Which orbitals give the best lower bound from a few operators: the out-of-plane π electrons of nitrosyl chloride with its N–Cl bond stretched to 2.35 Å

Nitrosyl chloride (ClNO, SMILES O=NCl), with its N–Cl bond stretched from 1.79 to 2.35 Å. Bond lengths in Å: O–N 1.16. We keep 4 electrons in 3 atom-centred combinations of RHF/cc-pVDZ orbitals, and freeze the other 28. They are 1 = p(O), 2 = p(N), 3 = p(Cl).

Let a_p and b_p remove an up and a down electron from orbital p, and E_pq = a_p†a_q + b_p†b_q. Then H = Σ h_pq E_pq + ½ Σ (pq|rs) (E_pq E_rs − δ_qr E_ps) is defined by these rounded integrals, with h_pq = h_qp and (pq|rs) = (qp|rs) = (rs|pq). Any others are set to zero. That can drop small repulsion integrals. With that and the rounding, this H is only a model of the active space. Energies are in millihartree.
h11 = −1629, h22 = −1480, h33 = −1302, h12 = −178, h13 = 3, h23 = −16
(11|11) = 832, (11|22) = 404, (11|33) = 169, (22|22) = 761, (22|33) = 214, (33|33) = 520
(12|12) = 6
(11|12) = −8, (11|23) = −3, (22|12) = −5, (22|23) = −8

E₀ is the lowest energy of this finite-basis H for 4 electrons with total spin 0. ⟨H⟩ is linear in the moments γ_pq = ⟨E_pq⟩ and Γ(pq|rs) = ⟨E_pq E_rs⟩ − δ_qr γ_ps, the spin-free one- and two-electron reduced density matrices (RDMs). As H is real, we can take the state to be real, with γ_pq = γ_qp and Γ(pq|rs) = Γ(rs|pq) = Γ(qp|sr). Minimizing ⟨H⟩ over all values of the moments that meet a chosen set of necessary conditions is a semidefinite program, and gives a lower bound (the variational 2-RDM method, or bootstrap).

Our operators are the excitations E_pq, the triplet excitations M_pq = √6 b_p†a_q, the singlet pairs S_pq = b_q a_p + b_p a_q, the triplet pairs T_pq = √6 a_q a_p, the hole pairs S† and T†, and c_p = √2 a_p and c†. The square roots only clear fractions. Averaging a state over all directions of its spin leaves γ and Γ unchanged, so we always do so, for trial states too. Then γ and Γ determine the averages of our operators' products. Normal ordering gives
⟨E_pq†E_rs⟩ = δ_pr γ_qs + Γ(qp|rs)
⟨M_pq†M_rs⟩ = 3δ_pr γ_qs − Γ(qp|rs) − 2Γ(qs|rp)
⟨S_pq†S_rs⟩ = Γ(pr|qs) + Γ(ps|qr)
For holes, add 2δ_pq w_rs + 2δ_rs w_pq − δ_ps w_rq − δ_rq w_ps to each Γ(pq|rs), where w = δ − γ.

The N-representability conditions that we impose are:
- Sum rules, two for the number of electrons and one for the total spin: R = Σ γ_pp − 4, R_pq = Σ_r Γ(pq|rr) − 3γ_pq and V_pq = Σ_r Γ(pr|rq) are zero.
- Box bounds: 0 ≤ γ_pp ≤ 2, 0 ≤ Γ(pp|qq) ≤ 4, and any other γ is within ±1 and Γ within ±2.
- ⟨A†A⟩ ≥ 0 for each single operator A above.
- The square O†O has ⟨O†O⟩ ≥ 0 for every real combination O of the operators in a chosen basis, so that their moment matrix ⟨A†B⟩ is positive semidefinite. It has a block for each type of operator, and the constant 1 counts as type E. Complete blocks give the P (S, T), Q (S†, T†) and G (E, M) conditions. With only two holes, Q alone would already be exact.

This H is small enough to diagonalize, so we do that first. To make a trial state, we take the main kets of the exact lowest state, and optimize and round their amplitudes. This trial state, which we don't normalize, gives an upper bound. In its kets, pq creates the singlet pair a_p†b_q† + a_q†b_p†, and pp creates a_p†b_p†.
ψ = 100|12 33⟩ + 87|11 33⟩ + 43|22 33⟩ + 10|11 23⟩ − 9|13 22⟩
Its energy is U ≈ −4261.449, and its correlation energy, counted from the determinant of its most occupied natural orbitals, is 41. The orbitals hold 1.20, 0.81 and 1.99 electrons. By the gap we mean U minus the lower bound, and by a gain or loss a rise or fall of the lower bound. We also solve with complete blocks beforehand, and use that bound and E₀ to judge our progress and decide when to stop.

We start with an empty basis. The bound is then −4499.0.

A complete block is the same condition in any orbitals, but a few operators are not, and nor are the box bounds. We add up to 11 operators in these orbitals, and then start again in localized orbitals that span the same space. To set that budget, we made a first run in each set of orbitals, not shown here. Each could go past 11 operators while its gap was still large, but had to stop once it had 23 or more. They added 11 and 9 respectively. We took the smallest number, but at least 11. At each step we look for single operators or small groups that would rule out the current minimizer, and shortlist them, mainly by cheap estimates that use ψ. We try each candidate by solving again, and keep the one that raises the bound most per operator. Those that we show or work through are picked afterwards: the winner, and a sample that favours large gains and violations. Choices are made before rounding, and ties or very near ties are broken arbitrarily. Gains, losses and computed bounds follow from the rounded gaps, so a very small gain or loss shows as zero. Moments, matrix entries, weights and other diagnostics are each rounded from unrounded values, so they can disagree in the last digits, or show as zero when small. Numbers are computed in floating point unless they are called proved. Proved bounds are rounded outwards, and the windows between them come from the printed numbers, as do percentages. By the minimizer we mean the optimal moments, taken near their analytic centre if they aren't unique.

The dual solution is a certificate: it writes ⟨H⟩ as the bound plus nonnegative terms, such as weighted squares. A term's slack is its value in ψ, so the slacks add up to the gap and show where the bound, or ψ, falls short. In a tight certificate, an operator's square can therefore have a large weight only if the operator nearly annihilates ψ. A certificate's split into squares isn't unique, so squares that we quote in different places can come from different splits.

Step 1. The gap is 237.6. We try 22 candidates, and show 9.
Terms with most slack, taking at most one from each block: 356(1 − γ12) has 43; 16(2 − Γ(22|23)) has 31; the square of S22† with weight 30 has 31.
(a) The minimizer has Γ(12|12) = −2 (0.25 in ψ; coefficient 6 in ⟨H⟩, counting every term with this moment), Γ(11|11) = 0 and Γ(22|22) = 0. For O = S11 + S22,
⟨O†O⟩ = 2Γ(11|11) + 2Γ(22|22) + 4Γ(12|12) = 0.00 + 0.00 − 8.00 = −8.00, against 2.3 in ψ.
Adding S11 and S22 would constrain Γ(12|12), whose box-bound term has slack 14. They gain 12.0.
(b) The minimizer has Γ(11|12) = 2 (0.59 in ψ; coefficient −16 in ⟨H⟩), Γ(11|22) = 1, Γ(12|21) = 1 and Γ(12|22) = 0. For O = S11 + 0.8 S22 − 0.6 S12,
⟨O†O⟩ = 2Γ(11|11) + 1.28Γ(22|22) + 0.36[Γ(11|22) + Γ(12|21)] + 3.2Γ(12|12) − 2.4Γ(11|12) − 1.92Γ(12|22) = 0.00 + 0.00 + 0.72 − 6.40 − 4.80 + 0.00 = −10.48, against 0.5 in ψ.
Adding S11, S12 and S22 would constrain Γ(12|12) and Γ(11|12), whose box-bound terms have slack 14 + 8 = 22. They gain 92.7.
(c) The minimizer has Γ(22|23) = 2 (0.06 in ψ; coefficient −16 in ⟨H⟩), γ22 = 1, Γ(22|33) = 2 and Γ(23|32) = −1. For O = M32 + 0.8 M22,
⟨O†O⟩ = [3γ22 − 2Γ(22|33) − Γ(23|32)] + 0.64[3γ22 − 3Γ(22|22)] − 4.8Γ(22|23) = 0.00 + 1.92 − 9.60 = −7.68, against 1.0 in ψ.
Adding M22 and M32 would constrain Γ(22|23), whose box-bound term has slack 31. They gain 31.8.
Gains from other candidates: E22 and E23 → 32.0; M12 and M21 → 12.0; M32 and M33 → 22.0; S22 and S23 → 31.8; S13† and S23† → 10.0; S22† and S23† → 16.0.
We keep S11, S12 and S22. The operator S12 − 0.8 S11 takes an electron from the antibonding combination of p(N) and p(O), φ2 − 0.8φ1 (where φ_p is orbital p), which holds only 0.11 electrons. So its square averages to only 0.13 in ψ, against 1.4 for S12 alone. The new certificate has S12 in the square of S12 − 0.96 S11 − 0.92 S22, with weight 35.

Step 2. The gap is 144.9. We try 22 candidates, and show 10.
(a) The minimizer has Γ(23|33) = −1 (0.12 in ψ; coefficient 0 in ⟨H⟩), γ23 = 1 (0.12 in ψ; coefficient −32 in ⟨H⟩), γ22 = 1.07, γ33 = 1.74, Γ(22|33) = 1.81, Γ(23|32) = −0.61 and Γ(33|33) = 1.48. For O = M32 − M33,
⟨O†O⟩ = [3γ22 − 2Γ(22|33) − Γ(23|32)] + [3γ33 − 3Γ(33|33)] − 2[3γ23 − 3Γ(23|33)] = 0.20 + 0.78 − 12.00 = −11.02, against 0.1 in ψ.
Adding M32 and M33 would constrain γ23, whose box-bound term has slack 28. They gain 19.9.
(b) The minimizer has Γ(11|22) = 1.26 (0.70 in ψ), γ12 = 0.97 (0.88 in ψ; coefficient −356 in ⟨H⟩), γ11 = 1.19, Γ(12|21) = 0.48, Γ(12|22) = 0.34 and Γ(22|22) = 0.13. For O = M21 − 0.6 M22,
⟨O†O⟩ = [3γ11 − 2Γ(11|22) − Γ(12|21)] + 0.36[3γ22 − 3Γ(22|22)] − 1.2[3γ12 − 3Γ(12|22)] = 0.57 + 1.02 − 2.27 = −0.68, against 0.17 in ψ.
Adding M21 and M22 gains 26.9.
(c) The minimizer has Γ(22|23) = 2 (0.06 in ψ; coefficient −16 in ⟨H⟩). For O = S22 − 0.9 S23,
⟨O†O⟩ = 2Γ(22|22) + 0.81[Γ(22|33) + Γ(23|32)] − 3.6Γ(22|23) = 0.26 + 0.97 − 7.20 = −5.97, against 0.71 in ψ.
Adding S23 would constrain Γ(22|23), whose box-bound term has slack 31. It gains 28.2.
Gains from other candidates: E11 and E32 → 7.0; E22 and E23 → 29.3; E22, E23 and E33 → 32.5; M11 and M12 → 25.7; M22, M32 and M33 → 29.1; S13 → 0.0; S22† and S23† → 15.6.
We keep S23, which takes a singlet pair from p(N) and p(Cl).

In tables, O combines the new operators, and perhaps some already in the basis, so that its square has a negative average at the minimizer.

Step 3. The gap is 116.7. We try 22 candidates, and show 6.
Terms with most slack: 119(2 − Γ(12|33)) has 29; 32(1 − γ23) has 28; the square of S11† with weight 85 has 21.
The off-diagonal moments that lower the minimizer's energy most, relative to ψ, are γ12 = 0.98 (0.88 in ψ; coefficient −356 in ⟨H⟩), γ23 = 1 (0.12 in ψ; coefficient −32 in ⟨H⟩) and Γ(11|23) = 2 (0.18 in ψ; coefficient −6 in ⟨H⟩).
add | O | ⟨O†O⟩ | in ψ | gain
E11, E32 | E32 − 0.8 E11 | −1.7 | 0.84 | 6.9
M13, M21, M23 | M21 + M23 + 0.7 M13 | −9.3 | 2.3 | 37.9
M13, M23 | M13 + M23 | −1.7 | 0.69 | 33.2
S13 | S11 + 0.9 S13 − 0.7 S23 | −4.0 | 1.2 | 1.4
S11†, S12† | S11† + 0.4 S12† | −0.42 | 0.001 | 29.5
S11†, S22†, S23† | S22† + S23† − 0.8 S11† | −4.7 | 0.24 | 47.4
We keep M13 and M23. The operator M23 + 1.2 M13 puts an electron into the bonding combination of p(N) and p(O), φ2 + 1.2φ1, which already holds 1.91 electrons. So its square averages to only 0.69 in ψ, against 3.5 for M23 alone. The new certificate has M23 in the square of M13 + 0.84 M23, with weight 35.

Step 4. The gap is 83.5. We try 22 candidates, and show 8.
Slack in each block or other part of the certificate, leaving out any that rounds to zero: box bounds 47, single operators 9, M 17, S 11.
Terms with most slack: 32(1 − γ23) has 28; the square of M13 + 0.84 M23 with weight 35 has 17.
Off the diagonal, the energy is lowered most by γ23 = 1 (0.12 in ψ; coefficient −32 in ⟨H⟩), Γ(11|23) = 2 (0.18 in ψ; coefficient −6 in ⟨H⟩) and γ13 = −0.94 (−0.09 in ψ; coefficient 6 in ⟨H⟩).
add | O | ⟨O†O⟩ | in ψ | gain
1, E32 | E32 − 0.6 | −0.78 | 0.24 | 23.2
E32, E33 | E32 − 0.4 E33 | −0.75 | 0.46 | 10.2
M21 | M21 + 0.9 M23 + 0.7 M13 | −6.0 | 2.0 | 4.7
M22, M31 | M31 + 0.7 M22 | −3.3 | 0.74 | 29.0
M33 | M33 − 0.7 M13 | −2.9 | 0.82 | 5.4
S11†, S12†, S22†, S23† | S23† − 0.6 S11† − 0.5 S12† + 0.4 S22† | −3.9 | 0.32 | 72.3
T12, T13 | T12 − 0.6 T13 | −2.2 | 0.89 | 23.4
c2†, c3† | c3† + 0.6 c2† | −0.75 | 0.30 | 23.4
We keep S11†, S12†, S22† and S23†. The operator S12† + 0.8 S22† puts an electron into the bonding combination of p(O) and p(N), φ1 + 0.8φ2, which already holds 1.91 electrons. So its square averages to only 0.12 in ψ, against 1.3 for S12† alone. The new certificate has S12† in the square of S12† + 0.9 S22† + 0.48 S11† − 0.05 S23†, with weight 64, and its cross terms with S12† supply all of the coefficient −356 of γ12 in ⟨H⟩.

Step 5. The gap is 11.21. We try 7 candidates.
Slack by part: box bounds 10.9, S 0.3.
Terms with most slack: 6.0(2 − Γ(11|23)) has 10.9.
(a) The minimizer has Γ(23|33) = −1.74 (0.12 in ψ; coefficient 0 in ⟨H⟩), γ33 = 1.99, Γ(22|33) = 1.61, Γ(23|32) = −0.80 and Γ(33|33) = 1.98. For O = M33 − 0.7 M23,
⟨O†O⟩ = [3γ33 − 3Γ(33|33)] + 0.49[3γ33 − 2Γ(22|33) − Γ(23|32)] + 4.2Γ(23|33) = 0.03 + 1.74 − 7.31 = −5.54, against 2.3 in ψ.
Adding M33 gains 9.28.
(b) The minimizer has Γ(12|31) = 1.69 (−0.18 in ψ; coefficient 0 in ⟨H⟩) and Γ(11|23) = 2 (0.18 in ψ; coefficient −6 in ⟨H⟩). For A = S13† and B = S12†,
⟨A†A⟩ = 2 − γ11 − γ33 + Γ(11|33) + Γ(13|31) = 0.01
⟨A†B⟩ = −γ23 + Γ(11|23) + Γ(12|31) = 3.58, ⟨B†B⟩ = 2 − γ11 − γ22 + Γ(11|22) + Γ(12|21) = 1.35
So O = A − 0.8B has ⟨O†O⟩ = −4.9, against 1.1 in ψ.
Adding S13† would constrain Γ(11|23), whose box-bound term has slack 10.9. It gains 11.16.
(c) The minimizer has Γ(11|23) = 2 (0.18 in ψ; coefficient −6 in ⟨H⟩), Γ(12|31) = 1.69 (−0.18 in ψ; coefficient 0 in ⟨H⟩), γ22 = 0.81, γ23 = 0.10, Γ(11|22) = 0.69, Γ(11|33) = 2.38, Γ(12|21) = 0.66 and Γ(13|31) = −1.18. For O = M12 + 0.8 M13,
⟨O†O⟩ = [3γ22 − 2Γ(11|22) − Γ(12|21)] + 0.64[3γ33 − 2Γ(11|33) − Γ(13|31)] + 1.6[3γ23 − 2Γ(11|23) − Γ(12|31)] = 0.39 + 1.53 − 8.62 = −6.70, against 2.2 in ψ.
Adding M12 would constrain Γ(11|23), whose box-bound term has slack 10.9. It gains 8.61.
Gains from other candidates: M11 → 5.22; S13 → 8.90; S33 → 4.78; S33† → 10.97.
We keep S13†, which puts a singlet pair into p(O) and p(Cl). The operator S13† + 0.8 S23† puts an electron into the bonding combination of p(O) and p(N), φ1 + 0.8φ2, which already holds 1.91 electrons. So its square averages to only 0.00013 in ψ, against 0.011 for S13† alone. The new certificate has S13† in the square of S23† + 0.89 S13† + …, with weight 92, and its cross terms with S13† supply −163 of the coefficient −356 of γ12 in ⟨H⟩.

With 11 operators added, the bound is −4261.501 and the gap is 0.052.

For a proof in whole numbers, we take the conditions that we chose, and leave out operators or split blocks wherever that loses little. We then search for whole numbers near their sum-of-squares certificate for 20⟨H⟩, by lattice reduction and simulated annealing, having found nothing good enough for 10⟨H⟩. Each Gram matrix Z below is given by its lower triangle. It is positive semidefinite, since in Gaussian elimination every pivot is positive, and so Σ Z_AB ⟨A†B⟩ ≥ 0.

S22: 1991
S12: −562 300
S11: −350 −59 238
S23: −300 60 80 50
Pivots: 1991, 141, 0.34, 0.24

S23†: 3400
S11†: −80 2157
S12†: −60 1268 2121
S22†: 220 380 1801 1900
S13†: 1289 0 −30 0 1149
Pivots: 3400, 2155, 1376, 5.5, 5.1

Single squares, with |O|² = O†O: 3824|S33†|²
Sum rules: −10092 R + 3530 R11 − 2578 R12 + 2129 R22 − 60 R23 − 1299 R33 − 2578 V12 − 2301 V22 + 60 V23 − 1149 V33
Subtract the averages of all these from 20⟨H⟩. For example, these coefficients of 20⟨H⟩ split as follows:
γ12: −7120 = −14854 (S†) + 7734 (sum rules)
γ23: −640 = −820 (S†) + 180 (sum rules)
Γ(11|12): −320 = −236 (S) + 5072 (S†) − 5156 (sum rules)
Γ(11|23): −120 = −60 (S†) − 60 (sum rules)
Γ(12|12): 120 = −1400 (S) + 1520 (S†)
Γ(12|21): 120 = 300 (S) + 2121 (S†) − 2301 (sum rules)
Γ(12|22): −200 = −2248 (S) + 7204 (S†) − 5156 (sum rules)
Every moment cancels, and the remainder is −85232.
So E₀ ≥ −85232/20. The computed bound was −4261.501, so this shorter proof gives up 0.099.

With the trial state, we have proved −4261.600 ≤ E₀ ≤ −4261.449, a window of 0.151, or 0.37% of ψ's correlation energy. Our earlier diagonalization gave E₀ ≈ −4261.470, so the lower bound is off by 0.130 and the upper by 0.021.

Now take localized orbitals. In terms of the first set of orbitals χ, they are:
1 = π(O–N) ≈ 0.80χ1 + 0.60χ2
2 = p(Cl) ≈ 0.08χ2 + χ3
3 = π*(O–N) ≈ 0.60χ1 − 0.79χ2 + 0.09χ3
The integrals are rounded afresh, so E₀ may change a little:
h11 = −1746, h22 = −1306, h33 = −1360, h12 = −9, h13 = −25, h23 = 20
(11|11) = 616, (11|22) = 187, (11|33) = 578, (22|22) = 514, (22|33) = 204, (33|33) = 617
(13|13) = 182, (23|23) = 6
(11|12) = −6, (11|13) = 67, (11|23) = −32, (22|13) = −21, (22|23) = 30, (33|12) = 2, (33|13) = −29, (33|23) = −34
(12|13) = −15

As before, we first diagonalize H, solve with complete blocks, and make a trial state:
ψ = 50|11 22⟩ − 11|22 33⟩ − 2|13 22⟩
Its energy is U ≈ −4265.511, and its correlation energy, counted from its first ket, is 40. The orbitals hold 1.90, 2.00 and 0.10 electrons.

With the same starting basis, the bound is −5559.

Step 1. The gap is 1293. We try 22 candidates, and show 8.
Terms with most slack: 182(2 + Γ(13|13)) has 288; 117(2 + Γ(11|13)) has 226.
(a) The minimizer has Γ(13|13) = −2 (−0.42 in ψ; coefficient 182 in ⟨H⟩), Γ(11|11) = 2 and Γ(33|33) = 0. For O = S33 + 0.6 S11,
⟨O†O⟩ = 2Γ(33|33) + 0.72Γ(11|11) + 2.4Γ(13|13) = 0.00 + 1.44 − 4.80 = −3.36, against 0.55 in ψ.
Adding S11 and S33 would constrain Γ(13|13), whose box-bound term has slack 288. They gain 315.
(b) The minimizer has Γ(11|13) = −2 (−0.08 in ψ; coefficient 134 in ⟨H⟩), γ13 = 0.67 (−0.06 in ψ; coefficient −50 in ⟨H⟩), γ11 = 2, γ33 = 0, Γ(11|33) = 0 and Γ(13|31) = 0. For O = M11 − M13,
⟨O†O⟩ = [3γ11 − 3Γ(11|11)] + [3γ33 − 2Γ(11|33) − Γ(13|31)] − 2[3γ13 − 3Γ(11|13)] = 0.00 + 0.00 − 16.02 = −16.02, against 0.2 in ψ.
Adding M11 and M13 would constrain Γ(11|13), whose box-bound term has slack 226. They gain 469.
Gains from other candidates: E13 and E31 → 304; E13, E31 and E33 → 454; M13 and M31 → 326; M22 and M23 → 305; S11 and S13 → 261; S11† and S33† → 326.
We keep M11 and M13. The new certificate has M13 in the square of M13 − 0.95 M11, with weight 32.

Step 2. The gap is 824. We try 22 candidates, and show 11.
Terms with most slack: 182(2 + Γ(13|13)) has 288; 103(2 + Γ(22|23)) has 207; 51(2 − Γ(11|23)) has 101.
(a) The minimizer has Γ(22|23) = −2 (0.00 in ψ; coefficient 60 in ⟨H⟩), Γ(23|33) = 2 (0.00 in ψ; coefficient −68 in ⟨H⟩), γ23 = 0.67 (0.00 in ψ; coefficient 40 in ⟨H⟩), γ22 = 2, γ33 = 0, Γ(22|22) = 2, Γ(22|33) = 0, Γ(23|32) = 0 and Γ(33|33) = 0. For O = M23 − 0.8 M22 + 0.6 M33,
⟨O†O⟩ = [3γ33 − 2Γ(22|33) − Γ(23|32)] + 0.64[3γ22 − 3Γ(22|22)] + 0.36[3γ33 − 3Γ(33|33)] − 1.6[3γ23 − 3Γ(22|23)] − 3.6Γ(23|33) + 0.96[Γ(22|33) + 2Γ(23|32)] = 0.00 + 0.00 + 0.00 − 12.82 − 7.20 + 0.00 = −20.02, against less than 0.1 in ψ.
Adding M22, M23 and M33 would constrain Γ(22|23), Γ(11|23), Γ(23|33), Γ(12|23) and 5 more, whose box-bound terms have slack 207 + 101 + 49 + 13 + 29 = 399. They gain 388, and separately they gain 32, 102 and 32.
(b) The minimizer has Γ(11|12) = 2 (0.00 in ψ; coefficient −12 in ⟨H⟩), γ11 = 2, Γ(11|11) = 2, Γ(11|22) = 4 and Γ(12|21) = −2. For O = M11 + M21,
⟨O†O⟩ = [3γ11 − 3Γ(11|11)] + [3γ11 − 2Γ(11|22) − Γ(12|21)] − 6Γ(11|12) = 0.00 + 0.00 − 12.00 = −12.00, against less than 0.1 in ψ.
Adding M21 would constrain Γ(12|13) and Γ(11|12), whose box-bound terms have slack 60 + 24 = 84. It gains 84.
(c) The minimizer has Γ(13|13) = −2 (−0.42 in ψ; coefficient 182 in ⟨H⟩) and Γ(13|31) = 0. For O = E13 + 0.6 E31,
⟨O†O⟩ = [γ33 + Γ(13|31)] + 0.36[γ11 + Γ(13|31)] + 1.2Γ(13|13) = 0.00 + 0.72 − 2.40 = −1.68, against 0.28 in ψ.
Adding E13 and E31 would constrain Γ(13|13), whose box-bound term has slack 288. They gain 300.
Gains from other candidates: M12 → 114; M22 → 32; M23 → 102; M31 → 325; M33 → 32; S11 and S33 → 301; S11† and S23† → 60; S11† and S33† → 325.
We keep M31, which moves an electron from π(O–N) to π*(O–N) and flips its spin. To see why M13 and M31 go together, note that M13|22 33⟩ = −M31|11 22⟩. These kets have amplitudes −11 and 50 in ψ, so they cancel in M13 − 0.22 M31. Its square averages to 0 in ψ, against 0.28 for M13 alone. The new certificate has M31 in the square of M13 − 0.21 M31 − 0.18 M11, with weight 143, and its cross terms with M31 supply all of the coefficient 182 of Γ(13|13) in ⟨H⟩.

Step 3. The gap is 499. We try 22 candidates, and show 6.
Terms with most slack: 103(2 + Γ(22|23)) has 207; 51(2 − Γ(11|23)) has 101.
Off the diagonal, the energy is lowered most by Γ(23|33) = 2 (0.00 in ψ; coefficient −68 in ⟨H⟩), Γ(11|23) = 2 (0.00 in ψ; coefficient −64 in ⟨H⟩) and Γ(22|23) = −2 (0.00 in ψ; coefficient 60 in ⟨H⟩).
add | O | ⟨O†O⟩ | in ψ | gain
E22, E23 | E23 + 0.3 E22 | −0.44 | 0.36 | 62
M21 | M11 + M21 | −12 | <0.1 | 174
M22, M23 | M22 − M23 | −16 | 0 | 387
M33 | M13 + M33 | −11 | 0.2 | 32
S11†, S22†, S23† | S23† + 0.8 S22† − 0.6 S11† | −13 | 0.1 | 366
S22†, S23† | S22† + S23† | −11 | 0 | 306
We keep M22 and M23. The new certificate has M22 in the square of M11 + 0.82 M22 − 0.2 M23 − 0.04 M31 + …, with weight 130.

Step 4. The gap is 112.2. We try 22 candidates, and show 10.
Terms with most slack: 30(2 − Γ(12|13)) has 60; 12(2 − Γ(11|12)) has 24.
Off the diagonal, the energy is lowered most by Γ(22|23) = −1.01 (0.00 in ψ; coefficient 60 in ⟨H⟩), Γ(12|13) = 2 (0.00 in ψ; coefficient −30 in ⟨H⟩), γ23 = −1 (0.00 in ψ; coefficient 40 in ⟨H⟩) and Γ(12|31) = 1.01 (0.00 in ψ; coefficient −30 in ⟨H⟩).
add | O | ⟨O†O⟩ | in ψ | gain
E12, E31 | E12 − 0.6 E31 | −1.6 | 0.78 | 45.5
E13, E21 | E13 − E21 | −3.9 | 0.10 | 58.2
M12 | M12 + 0.6 M31 | −4.9 | 2.3 | 90.6
M21 | M11 + M21 | −12 | <0.1 | 99.4
S11, S12, S23 | S23 − 0.9 S11 + 0.7 S12 | −8.2 | 4.0 | 66.2
S11, S23 | S23 − 0.6 S11 | −3.3 | 1.5 | 50.2
S11†, S12† | S11† − S12† | −3.8 | 0.18 | 11.6
S11†, S23† | S11† − S23† | −7.8 | 0.18 | 59.3
S11†, S23†, S33† | S23† − 0.9 S11† − 0.3 S33† | −8.4 | 0.04 | 62.1
c1†, c2† | c1† + c2† | −1.9 | 0.10 | 13.4
We keep M21, which moves an electron from π(O–N) to p(Cl) and flips its spin. Since M21 puts an electron into the nearly full p(Cl), it nearly annihilates ψ, and its square averages to about 0 there. The new certificate has M21 in the square of M21 + 0.36 M23 + 0.31 M13 + 0.26 M11 + …, with weight 16, and its cross terms with M21 supply all of the coefficient −30 of Γ(12|13) in ⟨H⟩.

Step 5. The gap is 12.81. We try 12 candidates, and show 4.
Terms with most slack: 6.0(2 + Γ(23|23)) has 12.0.
add | O | ⟨O†O⟩ | in ψ | gain
E23, E32 | E23 + 0.6 E32 | −1.7 | 0.69 | 10.45
M32 | M23 − 0.6 M32 | −5.1 | 2.1 | 12.27
S22, S33 | S33 + 0.6 S22 | −3.2 | 1.6 | 9.22
S22†, S33† | S22† + 0.6 S33† | −3.4 | 1.4 | 11.96
We keep M32, which moves an electron from p(Cl) to π*(O–N) and flips its spin.

Step 6. The gap is 0.541. We try 15 candidates, and show 9.
Terms with most slack: the square of S13† with weight 56 has 0.34; the square of M23 − 0.96 M22 − 0.5 M13 − 0.2 M11 + … with weight 30 has 0.19.
(a) The minimizer has Γ(13|31) = −0.017 (0.003 in ψ; coefficient 182 in ⟨H⟩) and γ33 = 0.109 (0.095 in ψ). For A = S13† and B = S11†,
⟨A†A⟩ = 2 − γ11 − γ33 + Γ(11|33) + Γ(13|31) = 0
⟨A†B⟩ = −2γ13 + 2Γ(11|13) = −0.041, ⟨B†B⟩ = 4 − 4γ11 + 2Γ(11|11) = 0.16
So O = A + 0.2B has ⟨O†O⟩ = −0.010, against 0.0001 in ψ.
Adding S11† and S13† gains 0.399.
(b) The minimizer has Γ(12|32) = 0.098 (0.00 in ψ; coefficient 0 in ⟨H⟩), γ22 = 1.98, γ33 = 0.109, Γ(12|21) = −1.88 and Γ(23|32) = −0.086. For O = E23 − 0.7 E12,
⟨O†O⟩ = [γ33 + Γ(23|32)] + 0.49[γ22 + Γ(12|21)] − 1.4Γ(12|32) = 0.023 + 0.049 − 0.137 = −0.065, against 0.047 in ψ.
Adding E12 and E23 gains 0.007. The new minimizer satisfies this square mainly by moving Γ(12|32) from 0.098 to 0.048.
(c) For A = S11† and B = S33†,
⟨A†A⟩ = 4 − 4γ11 + 2Γ(11|11) = 0.160
⟨A†B⟩ = 2Γ(13|13) = −0.831, ⟨B†B⟩ = 4 − 4γ33 + 2Γ(33|33) = 3.77
So O = A + 0.2B has ⟨O†O⟩ = −0.022, against 0.0015 in ψ.
Adding S11† and S33† gains 0.431.
Gains from other candidates: E12, E23 and E32 → 0.008; M12 → 0.181; S12† and S13† → 0.210; S13† and S22† → 0.014; S13† and S33† → 0.390; S22† and S23† → 0.342.
We keep S11† and S33†. Note that S11†|22 33⟩ = S33†|11 22⟩. These kets have amplitudes −11 and 50 in ψ, so they cancel in S11† + 0.22 S33†. Its square averages to 0 in ψ, against 0.18 for S11† alone. The new certificate has S33† in the square of S11† + 0.22 S33†, with weight 206, and its cross terms with S33† supply all of the coefficient 182 of Γ(13|13) in ⟨H⟩.

With 9 operators added, the bound is −4265.621 and the gap is 0.110. We stop here, because little is left to gain in this way.

For a proof in whole numbers, we take the conditions that we chose, and leave out operators or split blocks wherever that loses little. We then search for whole numbers near their sum-of-squares certificate for 400⟨H⟩, by lattice reduction and simulated annealing, having found nothing good enough for 10⟨H⟩, 20⟨H⟩, 40⟨H⟩ or 100⟨H⟩. Each Gram matrix Z below is given by its lower triangle. It is positive semidefinite, since in Gaussian elimination every pivot is positive, and so Σ Z_AB ⟨A†B⟩ ≥ 0.

M11: 79587
M23: 1774 63378
M22: 45867 −8846 30599
M13: −12800 667 −5855 7128
M21: 1731 5147 931 2000 5866
M31: 0 58 −359 −1074 −447 229
M32: 406 −400 313 −58 0 −3 5
Pivots: 79587, 63338, 2628, 3993, 4457, 0.32, 0.06

S11†: 76168
S33†: 16589 3613
Pivots: 76168, 0.0008

Single squares, with |O|² = O†O: 18311|S22†|²
Sum rules: −327453 R + 107771 R11 + 4256 R12 − 8640 R13 + 70495 R22 − 23026 R23 + 137871 R33 + 101854 V11 + 1330 V12 − 14560 V13 + 87480 V22 − 4174 V23 − 21697 V33
Subtract the averages of all these from 400⟨H⟩. For example, these coefficients of 400⟨H⟩ split as follows:
γ13: −20000 = −45918 (M) + 25920 (sum rules) − 2 (remainder)
Γ(11|13): 53600 = 76800 (M) − 23200 (sum rules)
Γ(13|13): 72800 = 6444 (M) + 66356 (S†)
Γ(13|22): −16800 = −8160 (M) − 8640 (sum rules)
Γ(13|33): −23200 = −23200 (sum rules)
The remainder is −1702180 − 8γ11 − 2γ13 − 2030γ22 − 2γ23 − 2Γ(11|23) + 272Γ(11|33) − 2Γ(12|23) − 2Γ(13|32) + 2Γ(22|23), which by the box bounds is at least −1706276.
So E₀ ≥ −1706276/400. The computed bound was −4265.621, so this shorter proof gives up 0.069.

With the trial state, we have proved −4265.690 ≤ E₀ ≤ −4265.511, a window of 0.179, or 0.45% of ψ's correlation energy. Our earlier diagonalization gave E₀ ≈ −4265.618, so the lower bound is off by 0.072 and the upper by 0.107.

Each set of orbitals has its own trial state, and complete blocks would leave them gaps of 0.020 and 0.107. So to compare them, we give how far each gap is above that:
operators added, at most | atom-centred orbitals | localized orbitals
0 | 237.6 | 1293
2 | 237.6 | 824
4 | 116.7 | 499
7 | 83.5 | 0.434
9 | 83.5 | 0.003
11 | 0.032 | 0.003
The search in localized orbitals stopped at 9 operators, so its column can't improve beyond that.